The three lowest ³P° levels of O⁶⁺, with all forces screened at κ = 0.3

Two electrons move in continuous space around a fixed nucleus of charge 8. In atomic units,
H = p₁²/2 + p₂²/2 − 8exp(−0.3r₁)/r₁ − 8exp(−0.3r₂)/r₂ + exp(−0.3r₁₂)/r₁₂.
The ³P° sector has L = 1, odd parity and antisymmetry in the positions of 1 and 2. Its continuum starts at E∞, the screened 1s energy of O⁷⁺. Enclose its lowest levels E₁ ≤ E₂ ≤ E₃, relative to the binding energies Bₖ = E∞ − Eₖ, taking the bound on E₄ from a homotopy.

Bounds and the final ranges are rounded outwards (lower ends down, upper ends up), but Ritz values along the path to the nearest. Gaps, shortfalls and margins come from the printed numbers, unless stated otherwise.

The start. Dropping exp(−0.3r₁₂)/r₁₂ leaves H(0), two electrons in −8exp(−0.3r)/r. Counting nodes in interval arithmetic gives −29.66589378 ≤ E∞ ≤ −29.66589377. Every other orbital lies above −5.9, and twice that exceeds E∞, so below E∞ one electron stays in 1s. Screening raises a level by between 0 and 2.4:
orbital | Coulomb | screened ≥ | Coulomb + 2.4
2p | −8.0000 | −5.8107 | −5.6000
3p | −3.5556 | −1.6419 | −1.1556
4p | −2.0000 | −0.4147 | 0.4000
5p | −1.2800 | −0.0460 | 1.1200
There is no 6p level below −0.008.
Adding E∞, the lowest ³P° levels of H(0) are at least −35.4766 (1s2p), −31.3078 (1s3p), −30.0806 (1s4p), −29.7119 (1s5p) and −29.6739 (all the rest).

The homotopy. H(t) = H(0) + t exp(−0.3r₁₂)/r₁₂ increases with t, so a lower bound on a level holds for all later t. Each step picks a t at which level j is still under the known bound ρ on level j + 1, and bounds level j by Temple's inequality, Eⱼ ≥ ⟨H⟩ − σ²/(ρ − ⟨H⟩), for a function of 129 terms with variance σ². It starts from H(0)'s level 5, and rounds each bound down:
t | known | ⟨H(t)⟩ | σ² | new
0.83 | E₅ ≥ −29.6739 | −29.67771 | 1.10e-5 | E₄ ≥ −29.6806
So the index falls from 5 to 4, and that level's Ritz value at t = 1 is −29.6732.

The lowest Ritz values along the path, in the homotopy's space of 129 terms:
t | E₁ | E₂ | E₃ | E₄
0 | −35.4764 | −31.3077 | −30.0805 | −29.7118
0.25 | −35.1024 | −31.1731 | −30.0310 | −29.6994
0.5 | −34.7377 | −31.0436 | −29.9845 | −29.6889
0.75 | −34.3826 | −30.9194 | −29.9411 | −29.6801
1 | −34.0373 | −30.8005 | −29.9008 | −29.6732

Temple and Lehmann. Take the bound on E₄ as ρ = −29.6806. No level lies between E₃ and ρ, so (H − E₃)(H + 29.6806) ≥ 0. Any ψ with ⟨H⟩ < −29.6806 and variance σ² then gives E₃ ≥ ⟨H⟩ − σ²/(−29.6806 − ⟨H⟩). Temple's bound uses the third Rayleigh–Ritz function, and Lehmann's the function that maximizes the right-hand side, among
ψ = [w₂P(Ω) + w₁P(Ω − 2)] exp(−8r₁ − 1.8r₂) + w₂P(Ω − 2) exp(−12r₁ − 12r₂) − (1 ↔ 2),
where wⱼ = xⱼ + iyⱼ, and each P(n) is any polynomial of degree n in r₁, r₂, r₁₂ (absent for n < 0). The table gives the Ritz upper bound, that function's variance, the two lower bounds, and the gap from Lehmann to Ritz.
Ω | terms | Ritz | σ² | Temple | Lehmann | gap/B₃ | seconds
1 | 4 | 0.20 | 412 | – | – | – | 0.06
2 | 12 | −29.827 | 0.105 | −30.55 | −30.46 | 2.7 | 0.3
3 | 28 | −29.875 | 0.315 | −31.5 | −30.08 | 0.87 | 0.4
4 | 55 | −29.896 | 0.0500 | −30.13 | −29.916 | 0.085 | 0.9
5 | 96 | −29.8999 | 0.0198 | −29.991 | −29.9037 | 0.016 | 2
6 | 154 | −29.90065 | 0.00406 | −29.920 | −29.90115 | 0.0021 | 5
Up to Ω = 1 the Ritz value exceeds −29.6806, so no lower bound is given. Interval arithmetic certifies −29.90115 ≤ E₃ ≤ −29.90065, and the upper bound gives the scale B₃ ≈ 0.2348.

A certificate of 10 terms:
ψ = (1 − 1.6r₂ + 0.023r₁₂ + 0.36r₂² − 0.016r₁₂² + 0.08r₂³ + 0.0051r₂r₁₂²) w₂ exp(−8r₁ − 1.8r₂) + (−0.021 + 0.016r₂) w₁ exp(−8r₁ − 1.8r₂) + (0.74r₁₂) w₂ exp(−12r₁ − 12r₂) − (1 ↔ 2)
has ⟨H⟩ ≈ −29.868 and σ² ≈ 0.0485. Subtracting 0.0485/0.1874 gives E₃ ≥ −30.13, which is 0.98 B₃ short of the upper bound. Refitting without each term in turn, with unrounded coefficients, multiplies the shortfall by 2.7, 2.4, 1.1, 1.3, 1.1, 1.7, 1.1, 1.3, 1.2, 1.3. With so few terms the bound is still weaker than H(0)'s −30.0806.

Uncertified moments of three trial functions for E₃, where a cusp is the mean logarithmic slope of ψ at contact:
function | Ritz, Ω = 2 | Lehmann, Ω = 2 | Ritz, Ω = 6
⟨r₁⟩ = ⟨r₂⟩ | 1.640 | 1.662 | 2.128
⟨r₁₂⟩ | 3.102 | 3.146 | 4.074
⟨1/r₁₂⟩ | 0.4749 | 0.4585 | 0.3330
cusp in r₁ (Kato's value: −8) | −8.000 | −8.000 | −8.000

Level 2. The lower bound on E₃, rounded down, now serves as ρ = −29.902, with
ψ = [w₂P(Ω) + w₁P(Ω − 2)] exp(−8r₁ − 3r₂) + w₂P(Ω − 2) exp(−12r₁ − 12r₂) − (1 ↔ 2).
Ω | terms | Ritz | σ² | Temple | Lehmann | gap/B₂ | seconds
1 | 4 | −30.323 | 2.51 | −36.3 | −34.1 | 3.3 | 0.06
2 | 12 | −30.737 | 1.10 | −32.1 | −30.97 | 0.21 | 0.3
3 | 28 | −30.793 | 0.212 | −31.04 | −30.810 | 0.015 | 0.5
4 | 55 | −30.7998 | 0.0343 | −30.839 | −30.8020 | 0.0019 | 0.9
5 | 96 | −30.80048 | 0.00394 | −30.8049 | −30.80068 | 1.8e-4 | 2
6 | 154 | −30.800546 | 3.83e-4 | −30.80098 | −30.800565 | 1.7e-5 | 5
At Ω = 2, by the unrounded values, Lehmann gives up about 0.032 in ⟨H⟩ to cut σ² from 1.10 to 0.210. So −30.800565 ≤ E₂ ≤ −30.800546, and the upper bound gives the scale B₂ ≈ 1.135.

A certificate of 9 terms:
ψ = (1 − 0.88r₂ + 0.077r₁₂ − 0.19r₁r₂ + 0.19r₁r₁₂ − 0.036r₁₂² − 0.48r₂³ + 0.19r₁r₂² − 0.19r₁r₂r₁₂) w₂ exp(−8r₁ − 3r₂) − (1 ↔ 2)
has ⟨H⟩ ≈ −30.7791 and σ² ≈ 0.0452. Subtracting 0.0452/0.8771 gives E₂ ≥ −30.831, which is 0.027 B₂ short of the upper bound. Refitted without each term in turn, the shortfall grows by factors of 42, 16, 1.8, 1.3, 1.3, 1.6, 100, 1.2, 1.2.

Where the slack in E₂ is. By quadrature, each range of the larger distance holds these shares of the Ritz function's probability and variance:
max(r₁, r₂) | probability at Ω = 5 | σ² at Ω = 2 | σ² at Ω = 5
below 0.06 | < 0.1% | 5.8% | 30.5%
0.06 to 0.3 | 1.6% | 63.3% | 38.1%
0.3 to 2 | 55.6% | 26.1% | 22.0%
2 to 5 | 42.8% | 4.8% | 8.7%
above 5 | < 0.1% | < 0.1% | 0.7%

Level 1. The lower bound on E₂, rounded down, now serves as ρ = −30.81, with
ψ = [w₂P(Ω) + w₁P(Ω − 2)] exp(−8r₁ − 4.5r₂) + w₂P(Ω − 2) exp(−12r₁ − 12r₂) − (1 ↔ 2).
Ω | terms | Ritz | σ² | Temple | Lehmann | gap/B₁ | seconds
0 | 1 | −33.6 | 4.71 | −35.3 | −35.3 | 0.39 | 0.05
1 | 4 | −34.003 | 0.725 | −34.24 | −34.100 | 0.022 | 0.07
2 | 12 | −34.0361 | 0.0729 | −34.059 | −34.0402 | 9.4e-4 | 0.3
3 | 28 | −34.03722 | 0.00650 | −34.0393 | −34.03784 | 1.4e-4 | 0.5
4 | 55 | −34.03726 | 5.49e-4 | −34.03744 | −34.03739 | 3.0e-5 | 1
5 | 96 | −34.037268 | 8.49e-5 | −34.037295 | −34.037287 | 4.3e-6 | 3
6 | 154 | −34.0372687 | 1.04e-5 | −34.0372720 | −34.0372712 | 5.7e-7 | 5
At Ω = 2, by the unrounded values, Lehmann gives up about 0.0029 in ⟨H⟩ to cut σ² from 0.0729 to 0.0221. So −34.0372712 ≤ E₁ ≤ −34.0372687, and the upper bound gives the scale B₁ ≈ 4.371.

A certificate of 8 terms:
ψ = (1 + 0.51r₂ + 0.22r₁₂ + 0.78r₂² − 0.26r₁r₂ + 0.27r₁r₁₂ − 0.18r₁₂² + 0.051r₁₂³) w₂ exp(−8r₁ − 4.5r₂) − (1 ↔ 2)
has ⟨H⟩ ≈ −34.03308 and σ² ≈ 0.0231. Subtracting 0.0231/3.22308 gives E₁ ≥ −34.0403, which is 6.9e-4 B₁ short of the upper bound. Refitted without each term in turn, the shortfall grows by factors of 690, 18, 7.9, 18, 3.7, 4.0, 2.5, 1.4.

What mattered for E₁. With the space at Ω = 5 restricted in one way at a time, the unrounded bounds lie this far from the unrounded Ritz value at Ω = 6, in units of B₁:
restriction | terms | Ritz above | Lehmann below
full space | 96 | 4.5e-8 | 4.1e-6
without exp(−12r₁ − 12r₂) | 76 | 2.0e-7 | 1.5e-5
no r₁₂ in P | 41 | 4.6e-4 | 0.0087
even powers of r₁₂ in P | 60 | 4.0e-5 | 0.0029
P linear in r₁₂ | 68 | 6.4e-6 | 3.4e-4
P quadratic in r₁₂ | 84 | 2.3e-7 | 2.0e-5
only the factor w₂ | 76 | 6.4e-8 | 5.6e-6

What the starting level buys:
start at t = 0 | steps in t | E₄ ≥ | margin over E₃'s upper bound, in B₃
E₄ ≥ −29.7119 | none | −29.7119 | 0.80
E₅ ≥ −29.6739 | 0.83 | −29.6806 | 0.94

What follows. One unit of energy is about 27.211 eV, and the approximate values come from the lower ends. The last 2 columns show how far each lower bound falls short of the best upper one, divided by that level's scale.
k | Bₖ | ≈ Bₖ in eV | H(0) | Lehmann
1 | 4.3713749 to 4.3713775 | 119 | 0.33 | 5.7e-7
2 | 1.134652 to 1.134672 | 30.9 | 0.45 | 1.7e-5
3 | 0.23475 to 0.23526 | 6.39 | 0.77 | 0.0021
The fourth ³P° level is bound by at most 0.015.